Anticommuting sets for the transverse-field Ising model on a triangular prism

Each site has a spin ½ with Pauli matrices X, Y, Z, and a string is a product of these. Enclose the lowest eigenvalue E₀ of
  (a) H = −2Z₁Z₂ − 2Z₁Z₃ − 2Z₁Z₄ − 2Z₂Z₃ − 2Z₂Z₅ − 2Z₃Z₆ − 2Z₄Z₅ − 2Z₄Z₆ − 2Z₅Z₆ − X₁ − X₂ − X₃ − X₄ − X₅ − X₆
  (b) H = −3Z₁Z₂ − 3Z₁Z₃ − Z₁Z₄ − Z₂Z₃ − 3Z₂Z₅ − 3Z₃Z₆ − 3Z₄Z₅ − 3Z₄Z₆ − Z₅Z₆ − 5X₁ − X₂ − X₃ − X₄ − 5X₅ − 5X₆

Bounds are rounded outwards (lower ones down, upper ones up). Percentages come from the rounded numbers as printed.

(a) Giving each term its own lowest eigenvalue, E₀ ≥ −24. These terms anticommute:
  Z₁Z₂ with X₁, X₂
  Z₁Z₃ with X₁, X₃
  Z₁Z₄ with X₁, X₄
  Z₂Z₃ with X₂, X₃
  Z₂Z₅ with X₂, X₅
  Z₃Z₆ with X₃, X₆
  Z₄Z₅ with X₄, X₅
  Z₄Z₆ with X₄, X₆
  Z₅Z₆ with X₅, X₆
A sum Σ aP of mutually anticommuting strings squares to Σ a², so it is at least −√(Σ a²). Splitting the terms into such groups,
  −X₁ − 2Z₁Z₂ ≥ −√(1 + 4) = −√5
  −X₂ − 2Z₂Z₃ ≥ −√(1 + 4) = −√5
  −X₃ − 2Z₁Z₃ ≥ −√(1 + 4) = −√5
  −X₄ − 2Z₁Z₄ ≥ −√(1 + 4) = −√5
  −X₅ − 2Z₂Z₅ ≥ −√(1 + 4) = −√5
  −X₆ − 2Z₃Z₆ ≥ −√(1 + 4) = −√5
  −2Z₄Z₅ − 2Z₄Z₆ − 2Z₅Z₆ ≥ −6 (term by term)
and E₀ ≥ −6 − 6√5 ≥ −19.4165.

Putting a = ⟨P⟩ gives Σ⟨P⟩² ≤ 1 on any such set. These inequalities can be added with weights, even where the sets overlap. The weighted sets
  2 × {Z₁Z₂, X₁}
  2 × {Z₁Z₃, X₃}
  2 × {Z₂Z₃, X₂}
  1 × {Z₁Z₄, X₁}
  1 × {Z₁Z₄, X₄}
  1 × {Z₂Z₅, X₂}
  1 × {Z₂Z₅, X₅}
  2 × {Z₄Z₅, X₄}
  1 × {Z₃Z₆, X₃}
  1 × {Z₃Z₆, X₆}
  2 × {Z₄Z₆, X₆}
  2 × {Z₅Z₆, X₅}
add up to 2⟨Z₁Z₂⟩² + 2⟨Z₁Z₃⟩² + 2⟨Z₁Z₄⟩² + 2⟨Z₂Z₃⟩² + 2⟨Z₂Z₅⟩² + 2⟨Z₃Z₆⟩² + 2⟨Z₄Z₅⟩² + 2⟨Z₄Z₆⟩² + 2⟨Z₅Z₆⟩² + 3⟨X₁⟩² + 3⟨X₂⟩² + 3⟨X₃⟩² + 3⟨X₄⟩² + 3⟨X₅⟩² + 3⟨X₆⟩² ≤ 18. By Cauchy–Schwarz, with each squared coupling divided by its coefficient in that sum,
  ⟨H⟩² ≤ 18·(4/2 + 4/2 + 4/2 + 4/2 + 4/2 + 4/2 + 4/2 + 4/2 + 4/2 + 1/3 + 1/3 + 1/3 + 1/3 + 1/3 + 1/3) = 360,
so E₀ ≥ −6√10 ≥ −18.9737.

For an upper bound, take these blocks side by side (unnormalized, with Z = 1 on ↑):
  |↑↓↓⟩ + |↓↑↓⟩ + |↓↓↑⟩ + 7|↓↓↓⟩ on sites 1, 2 and 5, with ⟨X₁⟩ = ⟨X₂⟩ = ⟨X₅⟩ = 7/26, ⟨Z₁⟩ = ⟨Z₂⟩ = ⟨Z₅⟩ = −25/26, ⟨Z₁Z₂⟩ = ⟨Z₂Z₅⟩ = 12/13
  |↑↓↓⟩ + |↓↑↓⟩ + |↓↓↑⟩ + 7|↓↓↓⟩ on sites 3, 4 and 6, with ⟨X₃⟩ = ⟨X₄⟩ = ⟨X₆⟩ = 7/26, ⟨Z₃⟩ = ⟨Z₄⟩ = ⟨Z₆⟩ = −25/26, ⟨Z₃Z₆⟩ = ⟨Z₄Z₆⟩ = 12/13
A term's mean is the product of its parts' means in the blocks. This gives ⟨H⟩ = −2·(12/13) − 2·(−25/26)·(−25/26) − 2·(−25/26)·(−25/26) − 2·(−25/26)·(−25/26) − 2·(12/13) − 2·(12/13) − 2·(−25/26)·(−25/26) − 2·(12/13) − 2·(−25/26)·(−25/26) − 7/26 − 7/26 − 7/26 − 7/26 − 7/26 − 7/26 = −6167/338 ≤ −18.2455.

Hence −18.9737 ≤ E₀ ≤ −18.2455, a gap of 4.0% of the trial energy's depth below the spectrum's mean (at 0). Numerically (uncertified) E₀ ≈ −18.5025, so the lower bound has 65% of the slack. In the numerical ground state the sets have Σ⟨P⟩² ≈ 0.97, 0.97, 0.97, 0.97, 0.97, 0.97, 0.97, 0.97, 0.97, 0.97, 0.97, 0.97. Equality in the bound would need, among other things, ⟨X₁⟩ ≈ 0.32, ⟨X₂⟩ ≈ 0.32 and ⟨X₃⟩ ≈ 0.32, where that state has 0.17, 0.17 and 0.17.

(b) Term by term, E₀ ≥ −39. Grouping the terms,
  −5X₁ − 3Z₁Z₂ ≥ −√(25 + 9) = −√34
  −X₂ − 3Z₂Z₅ ≥ −√(1 + 9) = −√10
  −X₃ − 3Z₁Z₃ ≥ −√(1 + 9) = −√10
  −X₄ − 3Z₄Z₆ ≥ −√(1 + 9) = −√10
  −5X₅ − 3Z₄Z₅ ≥ −√(25 + 9) = −√34
  −5X₆ − 3Z₃Z₆ ≥ −√(25 + 9) = −√34
  −Z₂Z₃ − Z₁Z₄ − Z₅Z₆ ≥ −3 (term by term)
and E₀ ≥ −3 − 3√10 − 3√34 ≥ −29.9797.

The weighted sets
  3 × {Z₁Z₂, X₁}
  2 × {Z₁Z₃, X₁}
  1 × {Z₁Z₃, X₃}
  1 × {Z₂Z₃, X₂}
  1 × {Z₁Z₄, X₁}
  3 × {Z₂Z₅, X₅}
  1 × {Z₄Z₅, X₄}
  2 × {Z₄Z₅, X₅}
  3 × {Z₃Z₆, X₆}
  3 × {Z₄Z₆, X₆}
  1 × {Z₅Z₆, X₅}
add up to 3⟨Z₁Z₂⟩² + 3⟨Z₁Z₃⟩² + ⟨Z₁Z₄⟩² + ⟨Z₂Z₃⟩² + 3⟨Z₂Z₅⟩² + 3⟨Z₃Z₆⟩² + 3⟨Z₄Z₅⟩² + 3⟨Z₄Z₆⟩² + ⟨Z₅Z₆⟩² + 6⟨X₁⟩² + ⟨X₂⟩² + ⟨X₃⟩² + ⟨X₄⟩² + 6⟨X₅⟩² + 6⟨X₆⟩² ≤ 21. By Cauchy–Schwarz,
  ⟨H⟩² ≤ 21·(9/3 + 9/3 + 1 + 1 + 9/3 + 9/3 + 9/3 + 9/3 + 1 + 25/6 + 1 + 1 + 1 + 25/6 + 25/6) = 1533/2,
so E₀ ≥ −√3066/2 ≥ −27.6858.

For an upper bound, take these blocks side by side:
  3|↑↑⟩ + |↓↑⟩ on sites 1 and 3, with ⟨X₁⟩ = 3/5, ⟨Z₁⟩ = ⟨Z₁Z₃⟩ = 4/5, ⟨X₃⟩ = 0, ⟨Z₃⟩ = 1
  3|↑↑⟩ + |↑↓⟩ on sites 2 and 5, with ⟨X₂⟩ = 0, ⟨Z₂⟩ = 1, ⟨X₅⟩ = 3/5, ⟨Z₅⟩ = ⟨Z₂Z₅⟩ = 4/5
  3|↑↑⟩ + |↑↓⟩ on sites 4 and 6, with ⟨X₄⟩ = 0, ⟨Z₄⟩ = 1, ⟨X₆⟩ = 3/5, ⟨Z₆⟩ = ⟨Z₄Z₆⟩ = 4/5
This gives ⟨H⟩ = −3·(4/5) − 3·(4/5) − 4/5 − 1 − 3·(4/5) − 3·(4/5) − 3·(4/5) − 3·(4/5) − (4/5)·(4/5) − 5·(3/5) − 5·(3/5) − 5·(3/5) = −25.84.

Hence −27.6858 ≤ E₀ ≤ −25.84, a gap of 7.1% of the trial energy's depth below the spectrum's mean (at 0). Numerically E₀ ≈ −26.1764, so the lower bound has 82% of the slack. In the ground state the sets have Σ⟨P⟩² ≈ 0.98, 0.98, 0.67, 0.95, 0.96, 0.97, 0.66, 0.98, 0.97, 0.98, 0.78. Equality in the bound would need, among other things, ⟨X₂⟩ ≈ 0.76, ⟨X₃⟩ ≈ 0.76 and ⟨X₄⟩ ≈ 0.76, where that state has 0.22, 0.22 and 0.24.